Weighted cluster bounds for the infinite-U Hubbard model on a chain with four-rings and five sites per cell at n = 7/10

Spin-½ electrons move on an infinite one-dimensional lattice with sites A, B, C, D and E in each cell, and the operators c are projected so that no site is doubly occupied. Each cell's bonds, with the far end's cell offset in brackets, are of four types:
  α: A–E
  β: B–C, B–D
  γ: C–E, D–E
  δ: A–A(1)
Coordination numbers are 3 for A and E, and 2 for B, C and D.

  H = −Σ_bonds t T_ij,

with T_ij = Σ_σ (c†_iσ c_jσ + h.c.) and n_i = n_i↑ + n_i↓. Here t = 1. There are n = 7/10 electrons per site, or 7/2 per cell, and e is the ground-state energy per site. How well do clusters of 2 to 10 sites bound e from below?

Bounds are rounded outwards (lower ones down, upper ones up), and levels are rounded down unless marked “about”; a tiny safety margin can shift even round values. Unless stated otherwise, gaps and percentages come from the printed numbers.

Single bonds. Sharing each site's terms equally among its bonds writes H − μ Σ n_i, with μ = 2, as a sum of two-site operators h.
  α, 1 per cell (1 = A, 2 = E): h = −T_12 − (2/3)(n_1 + n_2). With N = 0 to 2 electrons the lowest levels are 0, −5/3 and −4/3.
  β, 2 per cell (1 = B, 2 = C): h = −T_12 − (n_1 + n_2). The levels are 0, −2 and −2.
  γ, 2 per cell (1 = C, 2 = E): h = −T_12 − n_1 − (2/3) n_2. The levels are 0, −5/6 − (1/6)√37 ≥ −1.8472 and −5/3.
  δ, 1 per cell (1 = A, 2 = A): the same h as α.
A cell has ⟨Σ n_i⟩ = 3.5, so e ≥ [−1.6667 + 2 × (−2) + 2 × (−1.8472) − 1.6667 + 2 × 3.5]/5 ≥ −0.8056.

Upper bounds come from trial states. Uncorrelated sites, filled at random, have energy 0. A Fermi sea with one fixed spin direction on each site (a net spin of 0.35 per site) gives e ≤ −0.5780. Matrix-product states of bond dimension 16, 40 and 100 give e ≤ −0.5779, −0.5805 and −0.5813. A gap is the distance from a lower bound to −0.5813, relative to the energy 0.5813 gained over the uncorrelated sites.

Anderson's clusters. Averaging a ground state over the lattice's symmetries keeps its energy and gives equivalent terms equal means. The equivalent sites are C ~ D. So if a cluster operator h has the same total coefficient, for each type of term, as one cell of H − μ Σ n_i, then 5e − 3.5μ = ⟨h⟩, which is at least the lowest level λ of h over all sectors of particle number and Sᶻ. Each bound has its own best μ, and a cluster's means refer to a mixture of the lowest states of h with the right density. Several clusters (I, II, …) may share h, and then their λ add. In equal sharing, each of them counts once for every symmetric copy that it has per cell. The table gives the lower bound on e when each total is shared equally, and when the shares are optimized. Sites are named by position, so B1 is site B of cell 1.
row | sites | shape | bonds | largest sector | equal weights | optimized | gap | seconds
(a) | A0 C0 E0; B0 C0 D0; A0 E0 A1 | path; path; path | 1α 1γ; 2β; 1α 1δ | 6 | −0.8208 | −0.7340 | 26% | <0.1
(b) | B0 C0 E0; A0 E0 A1; B0 C0 D0 | path; path; path | 1β 1γ; 1α 1δ; 2β | 6 | −0.8189 | −0.7340 | 26% | <0.1
(c) | A0 B0 C0 E0; A0 A1 E1 A2; B0 C0 D0 E0 | path; star; 4-ring | 1α 1β 1γ; 1α 2δ; 2β 2γ | 12 | −0.6984 | −0.6605 | 14% | 0.2
(d) | A0 B0 C0 E0 A1; A0 B0 C0 D0 E0; A0 A1 C1 E1 A2 | path; 4-ring, one dangling site; tree | 1α 1β 1γ 1δ; 1α 2β 2γ; 1α 1γ 2δ | 30 | −0.6846 | −0.6204 | 6.7% | 0.4
(e) | A0 B0 C0 D0 E0 A1; A0 A1 C1 D1 E1 A2 | 4-ring, two dangling sites; tree | 1α 2β 2γ 1δ; 1α 2γ 2δ | 90 | −0.6495 | −0.6189 | 6.5% | 0.4
(f) | A0 A1 B1 C1 D1 E1 A2 | 4-ring, three dangling sites | 1α 2β 2γ 2δ | 210 | −0.6256 | −0.6094 | 4.8% | 0.2
(g) | A0 E0 A1 B1 C1 D1 E1 A2 | 4-ring, four dangling sites | 2α 2β 2γ 2δ | 560 | −0.6345 | −0.6054 | 4.1% | 0.4
(h) | A0 C0 E0 A1 B1 C1 D1 E1 A2 | 4-ring, five dangling sites | 2α 2β 3γ 2δ | 1680 | −0.6372 | −0.6054 | 4.1% | 1
(i) | A0 A1 B1 C1 D1 E1 A2 E2 A3 | 4-ring, five dangling sites | 2α 2β 2γ 3δ | 1680 | −0.6350 | −0.6006 | 3.3% | 1
(j) | A0 C0 D0 E0 A1 B1 C1 D1 E1 A2 | 4-ring, six dangling sites | 2α 2β 4γ 2δ | 4200 | −0.6502 | −0.6054 | 4.1% | 3
With equal weights (g), (h), (i) and (j) each lose to some smaller cluster. Optimized, (d) with 5 sites beats every equal-weight row.

Number the sites as listed, from 1. Row (a) has bonds α 13, γ 23 in I, β 12 13 in II and α 12, δ 13 in III. Its optimized weights, at μ = 2.11, round to
  h on I = −0.31 T_13 − 2 T_23 − 0.35 n_1 − 2.33 n_2 − 1.99 n_3.
  h on II = −2(T_12 + T_13)/2 − 2.11 n_1 − 1.89(n_2 + n_3)/2.
  h on III = −0.69 T_12 − T_13 − 1.26 n_1 − 0.5 n_3 − 0.12 n_2.
With 0, 1, 2, … electrons the lowest levels are about 0.00, −4.18, −4.671, −4.670 on I; 0.00, −3.06, −4.002, −4.000 on II; 0.00, −2.12, −2.382, −1.88 on III. The proved minima give e ≥ [−4.6706 − 4.0020 − 2.3825 + 2.11 × 3.5]/5 ≥ −0.7341. Keeping more decimals of the minima gives −0.7340.

Row (d) has bonds α 14, β 23, γ 34, δ 15 in I, α 15, β 23 24, γ 35 45 in II and α 24, γ 34, δ 12 25 in III. Its optimized weights, at μ = 1.12, round to
  h on I = 0, so it is unused.
  h on II = −0.62 T_15 − 2(T_23 + T_24)/2 − 1.93(T_35 + T_45)/2 − 0.11 n_1 − 1.12 n_2 − 2.18(n_3 + n_4)/2 − 0.97 n_5.
  h on III = −0.38 T_24 − 0.07 T_34 − (T_12 + T_25)/2 − 0.32(n_1 + n_5)/2 − 0.69 n_2 − 0.06 n_3 − 0.15 n_4.
The levels are about 0.000, 0.000, 0.000, 0.000, 0.000, 0.000 on I; 0.00, −3.07, −5.00, −5.381, −5.380, −4.38 on II; 0.00, −1.27, −1.55, −1.641, −1.643, −1.22 on III. The proved minima give e ≥ [−0.0001 − 5.3806 − 1.6435 + 1.12 × 3.5]/5 ≥ −0.6209. A separate certificate, not shown, has less rounded coefficients, and its own minima over all particle numbers give −0.6204.

Row (e) has bonds α 15, β 23 24, γ 35 45, δ 16 in I and α 25, γ 35 45, δ 12 26 in II. Its optimized weights, at μ = 1.09, round to
  h on I = −0.73 T_15 − 2(T_23 + T_24)/2 − 2(T_35 + T_45)/2 − 0.13 T_16 − 0.3 n_1 − 0.1 n_6 − 1.09 n_2 − 2.18(n_3 + n_4)/2 − 1.02 n_5.
  h on II = −0.27 T_25 − 0.87(T_12 + T_26)/2 − 0.22(n_1 + n_6)/2 − 0.47 n_2 − 0.07 n_5.
The levels are about 0.00, −3.12, −5.11, −5.65, −5.741, −5.736, −4.69 on I; 0.00, −0.98, −1.168, −1.170, −1.170, −1.170, −0.76 on II. The proved minima give e ≥ [−5.7407 − 1.1699 + 1.09 × 3.5]/5 ≥ −0.6192. A separate certificate with less rounded coefficients gives −0.6189.

Row (i) has bonds α 26 78, β 34 35, γ 46 56, δ 12 27 79. In its certificate, at μ = 0.97, h is the sum over rows of the coefficient times the average of the operators.
operators | equal share | mean at equal shares (uncertified) | optimized coefficient, rounded
T_ij on α bonds, total −1:
  T_26 | 1/2 | 0.40 | −0.96
  T_78 | 1/2 | 0.66 | −0.04
T_ij on δ bonds, total −1:
  T_12 | 1/3 | 0.73 | −0.32
  T_27 | 1/3 | 0.39 | −0.5
  T_79 | 1/3 | 0.66 | −0.18
n_i on A, total −0.97:
  n_1 | 1/4 | 0.66 | −0.08
  n_2 | 1/4 | 0.52 | −0.59
  n_7 | 1/4 | 0.47 | −0.22
  n_9 | 1/4 | 0.76 | −0.08
n_i on E, total −0.97:
  n_6 | 1/2 | 0.61 | −0.96
  n_8 | 1/2 | 0.78 | −0.01
The terms that leave no choice add −2(T_34 + T_35)/2 − 2(T_46 + T_56)/2 − 0.97 n_3 − 1.94(n_4 + n_5)/2.
The levels are about 0.00, −3.08, −5.08, −6.05, −6.33, −6.385, −6.398, −6.389, −6.06, −4.85. The proved minimum gives e ≥ [−6.3979 + 0.97 × 3.5]/5 ≥ −0.6006. Equal weights let ⟨T_12⟩ exceed ⟨T_27⟩ by 0.34, and the optimum brings both to about 0.59.

Reweighting (i) gains 0.0344, or 64% of its gap at equal weights. By the unrounded bounds of separate runs, reweighting only n_i gives 33% of that gain and only T_ij gives 16%.

The gap 0.0193 of (i) splits among the terms of H by the difference of their uncertified means:
term | coefficient per site | mean in the bound | in the best trial state | part of the gap
T_ij on α bonds | −0.2 | 0.46791 | 0.40757 | 0.01207
T_ij on β bonds | −0.4 | 0.50626 | 0.51529 | −0.00361
T_ij on γ bonds | −0.4 | 0.46604 | 0.48002 | −0.00559
T_ij on δ bonds | −0.2 | 0.58998 | 0.50876 | 0.01624
These approximate parts add up to 0.01911.

Result: −0.6006 ≤ e ≤ −0.5813, a gap of 3.3%. The lower bound comes from row (i), as worked above.